An expectation value from energy bounds for a quartic single well

(a) A particle on the line has H = −d²/dx² + V with V = x⁴ + 2x² − x/4 (ħ²/2m = 1). E₀ is its lowest energy. Enclose ⟨x²⟩₀, the average in the eigenstate of energy E₀.
(b) As in (a), with V = x⁴ + 2x² − x.
(c) As in (a), with V = x⁴ + 2x² − 4x.

Bounds are rounded outwards (lower ones down, upper ones up). Gaps and percentages come from the rounded numbers as printed.

(a) If H + λO ≥ e, then E₀ + λ⟨O⟩₀ ≥ e. With an upper bound on E₀, each sign of λ bounds ⟨O⟩₀ from one side. Here O = x². Take ψ = φ = e^(−(x − 1/30)²), so that ψ′/φ = 1/15 − 2x. Averaging over the normalized φ², x is Gaussian with mean 1/30 and variance 1/4, so ⟨x⟩ = 1/30, ⟨x²⟩ = 113/450 and ⟨x⁴⟩ = 76613/405000. Then
  kinetic = ⟨4x² − 4x/15 + 1/225⟩ = 226/225 − 2/225 + 1/225 = 1
  potential = ⟨x⁴ + 2x² − x/4⟩ = 76613/405000 + 113/225 − 1/120 = 138319/202500
and E₀ ≤ 1 + 138319/202500 < 1.6831. That decimal is used below.

For real W(x), integrating ‖ψ′ + Wψ‖² by parts gives H = A†A + U, with A = d/dx + W and U = V + W′ − W². As A†A ≥ 0, H ≥ inf U, and a number lies under U if the difference can be written with no negative term.

With λ = 4, V becomes x⁴ + 6x² − x/4. For W = 5x/2 − 1/20,
  W′ = 5/2 and W² = 25x²/4 − x/4 + 1/400
  U = x⁴ − x²/4 + 999/400
  U − 62/25 = x⁴ − x²/4 + 7/400 = (x² − 1/8)² + 3/1600 ≥ 0
so H + 4O ≥ 62/25 = 2.48. Hence ⟨O⟩₀ ≥ (62/25 − 1.6831)/4 = 7969/40000 > 0.199.

With λ = −2, V becomes x⁴ − x/4. For W = x − 1/8,
  W′ = 1 and W² = x² − x/4 + 1/64
  U = x⁴ − x² + 63/64
  U − 47/64 = x⁴ − x² + 1/4 = (x² − 1/2)² ≥ 0
so H − 2O ≥ 47/64 > 0.734. Hence ⟨O⟩₀ ≤ (47/64 − 1.6831)/(−2) = 37949/80000 < 0.475.

So 0.199 ≤ ⟨x²⟩₀ ≤ 0.475, a gap of 76% of the observable's standard deviation (0.364). Numerically (uncertified) ⟨x²⟩₀ ≈ 0.2684. On the same scale the lower bound misses it by 19%, and the upper by 57%.

(b) Take ψ = φ = e^(−(x − 1/6)²), so that ψ′/φ = 1/3 − 2x. Averaging over the normalized φ², x is Gaussian with mean 1/6 and variance 1/4, so ⟨x⟩ = 1/6, ⟨x²⟩ = 5/18 and ⟨x⁴⟩ = 149/648. Then
  kinetic = ⟨4x² − 4x/3 + 1/9⟩ = 10/9 − 2/9 + 1/9 = 1
  potential = ⟨x⁴ + 2x² − x⟩ = 149/648 + 5/9 − 1/6 = 401/648
and E₀ ≤ 1 + 401/648 = 1049/648 < 1.619. That decimal is used below.

With λ = 4, V becomes x⁴ + 6x² − x. For W = 5x/2 − 1/5,
  W′ = 5/2 and W² = 25x²/4 − x + 1/25
  U = x⁴ − x²/4 + 123/50
  U − 61/25 = x⁴ − x²/4 + 1/50 = (x² − 1/8)² + 7/1600 ≥ 0
so H + 4O ≥ 61/25 = 2.44. Hence ⟨O⟩₀ ≥ (61/25 − 1.619)/4 = 821/4000 > 0.205.

With λ = −2, V becomes x⁴ − x. For W = x²/5 + x − 2/5,
  W′ = 2x/5 + 1 and W² = x⁴/25 + 2x³/5 + 21x²/25 − 4x/5 + 4/25
  U = 24x⁴/25 − 2x³/5 − 21x²/25 + x/5 + 21/25
  U − 3/5 = 24x⁴/25 − 2x³/5 − 21x²/25 + x/5 + 6/25 = (24/25)(x² − 5x/24 − 1/2)² + 47x²/600 ≥ 0
so H − 2O ≥ 3/5 = 0.6. Hence ⟨O⟩₀ ≤ (3/5 − 1.619)/(−2) = 1019/2000 < 0.510.

So 0.205 ≤ ⟨x²⟩₀ ≤ 0.510, a gap of 80% of the observable's standard deviation (0.382). Numerically (uncertified) ⟨x²⟩₀ ≈ 0.2845. On the same scale the lower bound misses it by 21%, and the upper by 59%.

(c) Take ψ = φ = e^(−9(x − 1/2)²/8), so that ψ′/φ = 9/8 − 9x/4. Averaging over the normalized φ², x is Gaussian with mean 1/2 and variance 2/9, so ⟨x⟩ = 1/2, ⟨x²⟩ = 17/36 and ⟨x⁴⟩ = 235/432. Then
  kinetic = ⟨81x²/16 − 81x/16 + 81/64⟩ = 153/64 − 81/32 + 81/64 = 9/8
  potential = ⟨x⁴ + 2x² − 4x⟩ = 235/432 + 17/18 − 2 = −221/432
and E₀ ≤ 9/8 − 221/432 = 265/432 < 0.614.

With λ = 3/2, V becomes x⁴ + 7x²/2 − 4x. For W = x²/4 + 2x − 11/12,
  W′ = x/2 + 2 and W² = x⁴/16 + x³ + 85x²/24 − 11x/3 + 121/144
  U = 15x⁴/16 − x³ − x²/24 + x/6 + 167/144
  U − 9/8 = 15x⁴/16 − x³ − x²/24 + x/6 + 5/144 = (15/16)(x² − 8x/15 − 1/6)² + x²/240 + 5/576 ≥ 0
so H + (3/2)O ≥ 9/8 = 1.125. Hence ⟨O⟩₀ ≥ (9/8 − 265/432)/(3/2) = 221/648 > 0.341.

With λ = −3/2, V becomes x⁴ + x²/2 − 4x. For W = 13x²/20 + 21x/20 − 6/5,
  W′ = 13x/10 + 21/20 and W² = 169x⁴/400 + 273x³/200 − 183x²/400 − 63x/25 + 36/25
  U = 231x⁴/400 − 273x³/200 + 383x²/400 − 9x/50 − 39/100
  U + 81/200 = (231/400)(x² − 13x/11 + 1/8)² + (1/272)(x − 51/40)² + 171x²/59840 ≥ 0
so H − (3/2)O ≥ −81/200 = −0.405. Hence ⟨O⟩₀ ≤ (−81/200 − 265/432)/(−3/2) = 10999/16200 < 0.679.

So 0.341 ≤ ⟨x²⟩₀ ≤ 0.679, a gap of 60% of the observable's standard deviation (0.562). Numerically (uncertified) ⟨x²⟩₀ ≈ 0.5008. On the same scale the lower bound misses it by 28%, and the upper by 32%.